The best order of 5 unequal ions in a linear harmonic trap

5 classical particles move on the x axis: 2 of kind A (charge q = 1, trap energy 0.5x²), 2 of kind B (charge q = 2, trap energy x²) and 1 of kind C (charge q = 9, trap energy 4.5x²). A pair at distance r adds qq′/r. Find the order in the ground state, and enclose its energy E₀.

Bounds, including the cost of other orders, are rounded outwards (lower ones down, upper ones up), and the closest rival's energy down and its slack up. Percentages come from the printed bounds.

Clusters first. Write each trap energy as kx²/2. The k total 15, so Lagrange's identity bounds the trap energy below by Σ_pairs kk′r²/30, and each pair can be minimized alone.
pair | number | energy | best r | minimum
AA | 1 | (1/30)r² + 1/r | 2.466 | 0.6082
AB | 4 | (1/15)r² + 2/r | 2.466 | 1.2164
AC | 2 | (3/10)r² + 9/r | 2.466 | 5.4740
BB | 1 | (2/15)r² + 4/r | 2.466 | 2.4329
BC | 2 | (3/5)r² + 18/r | 2.466 | 10.9480
So E₀ ≥ 40.75. The sum of a triple's three such pair energies has the minimum (certified as below) ABA 3.316 (×2), ACA 11.921 (×1), ABB 5.346 (×2), ACB 18.335 (×4), BCB 25.660 (×1). Each pair lies in 3 triples, and dividing the total by 3 gives E₀ ≥ 42.74. The 5 clusters of 4, divided by 3, give 45.06.

In a fixed order each pair energy is convex in x′ − x, so it lies above its tangent at trial positions, a constant force qq′/r². The particles then decouple. With G the net force on one from the others, minimizing kx²/2 − Gx gives E ≥ E_trial − Σ (kx − G)²/(2k) for that whole order. Take ABCBA at −2.93, −1.87, 0, 1.87, 2.93. For each later particle, a row gives the distance, the pair energy and the force on that particle.
A₁ | 1.06, 1.88679, 1.78 | 2.93, 3.07167, 1.0484 | 4.8, 0.41667, 0.0868 | 5.86, 0.17065, 0.0291
B₂ | 1.87, 9.62567, 5.1474 | 3.74, 1.06952, 0.286 | 4.8, 0.41667, 0.0868
C₃ | 1.87, 9.62567, 5.1474 | 2.93, 3.07167, 1.0484
B₄ | 1.06, 1.88679, 1.78
particle | G | kx | slack
A₁ | −2.9443 | −2.93 | 0.00010
B₂ | −3.7402 | −3.74 | 1.0×10⁻⁸
C₃ | 0 | 0 | 0
B₄ | 3.7402 | 3.74 | 1.0×10⁻⁸
A₅ | 2.9443 | 2.93 | 0.00010
The rows' pair energies sum to 5.54578 + 11.11186 + 12.69734 + 1.88679, and the trap adds 15.57870. The minimum for ABCBA is therefore in [46.8202, 46.8205].

trial for ABCBA | lower | upper | gap/E₀
equal spacing 1.5 from −3, matched to the equilibrium | 36 | 49 | 28%
equilibrium rounded to 0.1 | 46.65 | 46.85 | 0.43%
equilibrium rounded to 0.01 | 46.82026 | 46.82047 | 0.00045%
equilibrium rounded to 0.001 | 46.8204128 | 46.8204185 | 1.2×10⁻⁵%
Measured from the final upper bound, the cluster bounds leave 13%, 8.7% and 3.8%.

The closest rival, ABCAB, taken at −2.94, −1.87, 0, 1.6, 2.56, has the unbalanced forces 0.037, −0.03, −0.074, −0.04, 0.067, so it can't go below its energy less its slack, 47.011 − 0.004 = 47.007. Certifying all 16 orders (up to reflection) at their equilibria, in interval arithmetic, took 0.02 s.
rank | order | spacings | E, at least
1 | ABCBA | 1.06, 1.87, 1.87, 1.06 | 46.8204174
2 | ABCAB | 1.06, 1.87, 1.60, 0.97 | 47.010
3 | AACBB | 0.86, 1.69, 1.79, 1.16 | 47.124
4 | BACAB | 0.97, 1.60, 1.60, 0.97 | 47.201
5 | AABCB | 0.80, 0.89, 1.77, 2.03 | 47.277
6 | ABACB | 1.02, 0.87, 1.52, 2.03 | 47.321
7 | BAACB | 0.90, 0.67, 1.50, 2.03 | 47.616
8 | ABBCA | 1.01, 1.05, 1.73, 1.94 | 47.643
9 | ACABB | 1.94, 1.48, 0.83, 1.11 | 47.93
10 | ACBAB | 1.94, 1.72, 0.83, 0.89 | 47.93
11 | AABBC | 0.78, 0.85, 0.98, 1.70 | 49.15
12 | ABBAC | 1.00, 1.00, 0.79, 1.45 | 49.24
13 | ABABC | 0.99, 0.80, 0.78, 1.69 | 49.29
14 | BABAC | 0.87, 0.80, 0.79, 1.45 | 49.55
15 | BAABC | 0.86, 0.61, 0.77, 1.68 | 49.64
16 | BBAAC | 1.08, 0.77, 0.61, 1.43 | 49.66
The first equilibrium's energy is at most 46.8204175. So 46.8204174 ≤ E₀ ≤ 46.8204175, and the ground state is ABCBA. Any inequivalent order costs at least 0.18 more, about 0.38% of E₀.